Error bounds on the dipole moment μ_z of H₂GeO

H₂GeO is planar (yz), with Ge–O in that order along the twofold axis z. It has Ge–H = 1.55 Å, Ge–O = 1.64 Å and ∠HGeO = 123°. Ĥ is the Coulomb Hamiltonian of 10 electrons (32 more are frozen) in 9 orbitals: 10a₁² 4b₂² 11a₁² 4b₁² 5b₂² of Hartree–Fock (RHF) in cc-pVDZ, and the 4 virtual combinations closest to the STO-3G space. Its rounded integrals define a finite-basis problem, not the continuum one. Energies are in mEh, with totals counted from E(RHF) = −2151.295 Eh. The Fock levels are 10a₁ −708 (55% on Ge), 4b₂ −536 (44% on H), 11a₁ −488 (69% on O), 4b₁ −421 (77% on O), 5b₂ −420 (77% on O), 5b₁ 137 (78% on Ge), 12a₁ 254 (47% on H), 6b₂ 461 (59% on Ge) and 13a₁ 511 (66% on Ge). Percentages are uncertified weights of orbitals on sets of like atoms and, below, of vectors in excitations i → a of the RHF determinant (only the largest are listed).

ψ is the lowest of 1408 ¹A₁ states (in C₂v), and A is the dipole moment μ_z, Σqz over all charges q, about the centre of nuclear charge (in D). Operators are projected on these states. Enclose ⟨A⟩ in ψ from the means E, a and standard deviations σ, Δ of Ĥ, A in trial states φ: Ritz vectors in the Hartree–Fock determinant's Krylov spaces. A sharp floor under the second level may be used. Bounds are rounded outwards. Widths are taken from the printed bounds; other table entries, intermediate steps and diagnostics use unrounded values.

As an exception, ratios quoted in the text come from the printed numbers. Bounds on sin θ are rounded up, and the worst-case cos θ down.

The one-electron matrix of A has the rounded eigenvalues −7.1, −6.41, −6.39, −1.55, 0.76, 1.05, 4.57, 5.5, 5.57, and the frozen electrons add 12.06. Filling the unrounded ones from either end with 5 pairs gives A₋ = −29.4 ≤ A ≤ A₊ = 47. Shell by shell, RHF gives 12.064 (frozen electrons) + 2×2.635 (10a₁) + 2×1.934 (4b₂) − 2×4.130 (11a₁) − 2×5.135 (4b₁) − 2×3.632 (5b₂) ≈ −4.59. The determinant's Δ² = 2×2.79² (4b₁ → 5b₁) + 2×2.36² (5b₂ → 6b₂) + 2×2.33² (11a₁ → 12a₁) + 2×1.89² (11a₁ → 13a₁) + 2×1.09² (4b₂ → 6b₂) + 2×0.639² (10a₁ → 13a₁) + … ≈ 6.96², and its σ² = 329² is 13% 11a₁ 4b₁ → 5b₁ 13a₁, 11% 4b₁² → 5b₁² and 9.4% 11a₁ 4b₁ → 5b₁ 12a₁. The second ¹A₁ level (71% 4b₁ → 5b₁), rounded down, is β = 188. A verified Cholesky factorization of Ĥ − β plus a rank-one term proves that only ψ lies below it (this step needs the whole matrix, and is not timed below).

Write ψ = φ cos θ + χ sin θ, with χ ⊥ φ. Any admixture of levels above β adds to the spread of φ's energy, so (Temple, Eckart) tan θ ≤ σ/(β − E), which for Krylov 2 is 171.2/(188 + 73.0): at worst, sin θ = 0.5485 and cos θ = 0.8361. If B ⪰ 0 has mean b in φ, Cauchy–Schwarz gives ⟨B⟩ ≥ ⟨ψ|B|φ⟩²/b ≥ (b cos θ − Δ sin θ)²/b for a positive bracket (Weinhold). Here a = −4.32 and Δ = 6.116. For B = A + 29.4 the bracket is 25.08×0.8361 − 6.116×0.5485 = 17.61, so ⟨A⟩ ≥ −29.4 + 17.61²/25.08 ≈ −17.1. For B = 47 − A the bracket is 51.32×0.8361 − 6.116×0.5485 = 39.55, so ⟨A⟩ ≤ 47 − 39.55²/51.32 ≈ 16.6.

The same steps for each trial state, with the milliseconds taken to find it, give:
φ | dimension | ms | E | σ | a | Δ | sin θ ≤ | lower | upper
RHF | 1 | <0.1 | 0.0 | 329 | −4.59 | 6.96 | 0.869 | −27.9 | 39.6
Krylov 2 | 2 | 3 | −73.0 | 171 | −4.32 | 6.12 | 0.549 | −17.1 | 16.6
Krylov 4 | 4 | 6 | −87.0 | 63.0 | −4.07 | 5.82 | 0.224 | −7.8 | 1.0
Krylov 6 | 6 | 8 | −89.2 | 34.9 | −3.87 | 5.85 | 0.125 | −5.7 | −1.6
Krylov 8 | 8 | 11 | −89.8 | 20.1 | −3.77 | 5.89 | 0.0724 | −4.8 | −2.6
Krylov 12 | 12 | 15 | −90.1 | 6.37 | −3.72 | 5.89 | 0.0230 | −4.00 | −3.42
Krylov 16 | 16 | 20 | −90.1 | 0.981 | −3.720 | 5.89 | 0.00353 | −3.763 | −3.678
Krylov 24 | 24 | 30 | −90.1 | 0.0159 | −3.7201 | 5.89 | 5.73×10⁻⁵ | −3.7209 | −3.7194

The RHF value, −4.59195, is first excluded by Krylov 12, and Krylov 24 proves that correlation in this space raises ⟨A⟩ by 0.8710 to 0.8726 D. ⟨A⟩ is negative, as Krylov 6 is the first to prove. The width at Krylov 24 is 0.17% of 0.872, the distance from RHF's −4.592 to the uncertified true −3.720.

Diagonalization (uncertified) gives E₀ = −90.10 and ⟨A⟩ = −3.72017, and locates the slack. For some of the trial states, the table compares the bound on sin θ that an exact E₀ would allow with the true value, and then shows what the error χ is made of and how much it changes ⟨A⟩:
φ | E − E₀ | Eckart's √((E − E₀)/(β − E₀)) | true sin θ | χ | unsigned cosine of χ and (A − a)φ | linear term, sin 2θ ⟨χ, Aφ⟩ | ⟨A⟩ − a
Krylov 2 | 17 | 0.25 | 0.15 | 43% singles | 0.32 | 0.56 | 0.60
Krylov 4 | 3.1 | 0.11 | 0.083 | 67% singles | 0.35 | 0.34 | 0.35
Krylov 6 | 0.90 | 0.057 | 0.048 | 83% singles | 0.26 | 0.15 | 0.15
Krylov 8 | 0.29 | 0.033 | 0.027 | 87% singles | 0.14 | 0.043 | 0.046
Krylov 12 | 0.021 | 0.0088 | 0.0057 | 65% singles | 0.058 | −0.0039 | −0.0038

At Krylov 4, the bound on sin θ is 2.7 times the truth: it allows for an error only 278 above E₀, while the root-mean-square excitation is 763.

With Krylov 24's sin θ ≤ 5.73×10⁻⁵, other observables are bounded too:
observable | range | RHF | a | Δ | lower | upper
inverse-distance sum at Ge, Σ1/r over the active electrons, with r measured from the Ge nucleus (in a₀⁻¹) | [3.24, 5.35] | 3.9179 | 3.952273 | 0.281 | 3.952240 | 3.952305
Ge–O midpoint density, the density of all electrons halfway between those nuclei (in a₀⁻³) | [0.101, 0.207] | 0.1903 | 0.1879755 | 0.0278 | 0.1879722 | 0.1879787

Varying Ge–O, with new orbitals, Krylov 24 gives:
Ge–O | β − E | σ | sin θ ≤ | range | a | Δ | lower | upper
1.40 Å | 376 | 0.00495 | 1.32×10⁻⁵ | [−26.3, 43.3] | −2.94043 | 5.38 | −2.94058 | −2.94028
1.64 Å | 278 | 0.0159 | 5.73×10⁻⁵ | [−29.4, 47] | −3.7201 | 5.89 | −3.7209 | −3.7194
1.90 Å | 194 | 0.0507 | 0.000262 | [−32.6, 51.3] | −4.1686 | 6.34 | −4.1719 | −4.1652
2.20 Å | 116 | 0.237 | 0.00204 | [−36.1, 56.7] | −3.796 | 6.76 | −3.824 | −3.767
2.60 Å | 47 | 3.16 | 0.0665 | [−41, 65] | −1.7 | 6.54 | −2.8 | −0.5

So ⟨A⟩ is lower at 1.90 Å than at any other value shown.